Finite-size gap criteria for a qubit chain with a matrix-product ground state

On an infinite chain with the states |0⟩, |1⟩, Ω has amplitudes ⋯A(s₁)A(s₂)⋯, where
A(0) = [[1,2], [1,−1]]
A(1) = [[0,2], [3,2]]
In H = Σhᵢ, each h projects 3 adjacent sites on the kernel of their density matrix in Ω. Bound the bulk gap Δ.

All bounds are rounded outwards (lower ones down, upper ones up). The percentage width comes from the printed bounds, as does the percentage after “at least”, which is rounded down.

The entries of A(s₁)A(s₂)A(s₃) give the 3-site states that occur in Ω:
(1,1): 3|000⟩ + 12|010⟩ + 18|011⟩ − 6|101⟩ + 10|110⟩ + 12|111⟩
(1,2): 6|000⟩ + 6|001⟩ + 6|010⟩ + 24|011⟩ + 6|100⟩ + 8|110⟩ + 20|111⟩
(2,1): 3|000⟩ + 9|001⟩ − 3|010⟩ + 9|100⟩ + 12|101⟩ + 16|110⟩ + 30|111⟩
(2,2): −3|000⟩ + 6|001⟩ − 6|010⟩ − 6|011⟩ + 6|100⟩ + 18|101⟩ + 2|110⟩ + 32|111⟩
They span 4 of 8 dimensions. Products of length 2 span all 2×2 matrices and 3 sites have exactly 4 zero-energy states. So on any longer stretch those differ only by their end indices, and Ω is the infinite chain's only one. The range of h is the orthogonal complement, spanned by these vectors:
|001⟩ − |100⟩
2|000⟩ − |001⟩ − |100⟩ + |101⟩
4|000⟩ + |001⟩ − 3|011⟩ + |100⟩ − 6|101⟩ − 3|110⟩ + 3|111⟩
4|000⟩ + 3|001⟩ + 6|010⟩ − 3|011⟩ + 3|100⟩ − 3|110⟩

H² is H plus anticommutators, and only those of overlapping terms can be negative. Projectors obey {h₁,h₂} ≥ −c(h₁ + h₂), where c² is the largest eigenvalue x < 1 of h₁h₂. Its distinct blocks with such an x above 0:
On the 16 states connected to |0000⟩ h₁ and h₂ have ranks 8 and 8; x = 0.521
So c ≤ 0.722, and likewise 0.448 at distance 2: H² ≥ (1 − 2Σc)H has coefficient −1.34 and fails.

Finite-size criteria. Let εₘ be the least nonzero level of m consecutive terms. Here ε₈ ≥ 0.0686, so for weights wⱼ the translates of (Σwⱼhⱼ)² sum to at least ε₈(Σwⱼ)²H/8, by Cauchy–Schwarz. That sum counts the products of terms n apart with weight qₙ = Σwⱼwⱼ₊ₙ. Compared with q₂H², it lacks only products of commuting terms, which are ≥ 0, and h² = h and {h,h′} ≤ h² + h′² bound its excess.
Knabe's flat weights: w = (1, 1, 1, 1, 1, 1, 1, 1), q = (8, 7, 6, 5, 4, 3, 2, 1), so 6H² + 4H ≥ (8²/8)·0.0686H, which is empty unless ε₈ > 1/2.
Gosset and Mozgunov's j(m + 1 − j): w = (4, 7, 9, 10, 10, 9, 7, 4), q = (492, 462, 392, 301, 206, 121, 56, 16), so 392H² + 240H ≥ (60²/8)·0.0686H, which is empty unless ε₈ > 8/15.

The transfer map E(X) = ΣA(s)XA(s)ᵀ is [[1,2,2,8], [1,−1,8,2], [1,8,−1,2], [10,5,5,5]] on X₁₁,X₁₂,X₂₁,X₂₂. From (x + 9)(x − 15)(x² + 2x − 27) = 0 its top eigenvalue is λ = 15, with left eigenvector L = [[5,5], [5,6]] and right R = [[2,1], [1,3]]. The next in modulus is −9, so the correlation length is 1.96.

One site has density matrix [[13,29], [29,82]]/95. A single mode Σₓe^(ikx)(Oₓ − ⟨O⟩)Ω is orthogonal to Ω, so Δ is at most its energy f/S, where f and S are the Fourier sums over all x of ⟨O₀†HOₓ⟩ and of the connected Cₓ = ⟨O₀†Oₓ⟩. Cₓ and S come from unrounded values. Leaving out each O that repeats a bound:
O | ⟨O⟩ | C₀, C₁, C₂ | f | k | S | Δ ≤
|0⟩⟨0| | 13/95 | 0.118, 192/9025, −0.00567 | 0.1107 + 0.05863 cos k − 0.01910 cos 2k | π | 178/3325 | 0.616
|0⟩⟨1| | 29/95 | 0.770, −0.0244, 0.0231 | 0.65299 + 0.65027 cos k + 0.052670 cos 2k | π | 0.94496 | 0.0587
|1⟩⟨0| | 29/95 | 394/9025, −0.0244, 0.0231 | 0.0243 − 0.00294 cos k + 0.00333 cos 2k | π | 727/3325 | 0.140
Optimizing a plane wave of one tensor B that replaces the A's on 1, 2, 3, 4, 5, 6 sites (4, 8, 16, 32, 64, 128 parameters, 0.08 s) gives Δ ≤ 0.0427, 0.0418, 0.04130, 0.04121, 0.04118, 0.04117 at k = π.

The lower bounds from each length follow, but no length makes a finite-size criterion positive. A semidefinite program also finds a γ for which H² − γH splits into positive m-term pieces and positive distant products, so Δ ≥ γ.
m | largest matrix | εₘ ≥ | unknowns in the program | γ | seconds
3 | 32 | 0.1688 | 78 | 0.0240 | 0.02
4 | 64 | 0.1280 | 406 | 0.0372 | 0.1
5 | 128 | 0.1009 | 1830 | 0.0396 | 3
6 | 256 | 0.0864 | 7750 | 0.04036 | 80
7 | 512 | 0.0755 | – | not run | 0.2
8 | 1024 | 0.0686 | – | not run | 1

So 0.04036 ≤ Δ ≤ 0.04117, a width of 2.0% of the upper bound. The level ε₈ exceeds Δ by at least 66%.

Multiplying A(1) by t and rebuilding h gives these brackets, from γ on 5 terms and B on 5 sites:
t | correlation length | Δ
1/3 | 8.89 | 0 to 0.00939
1/2 | 4.44 | 0.0130 to 0.0240
1 | 1.96 | 0.0396 to 0.0412
2 | 1.42 | 0.0325 to 0.0333
3 | 1.33 | 0.0202 to 0.0209
So t = 1 has a larger gap than t = 3, despite its longer correlation length.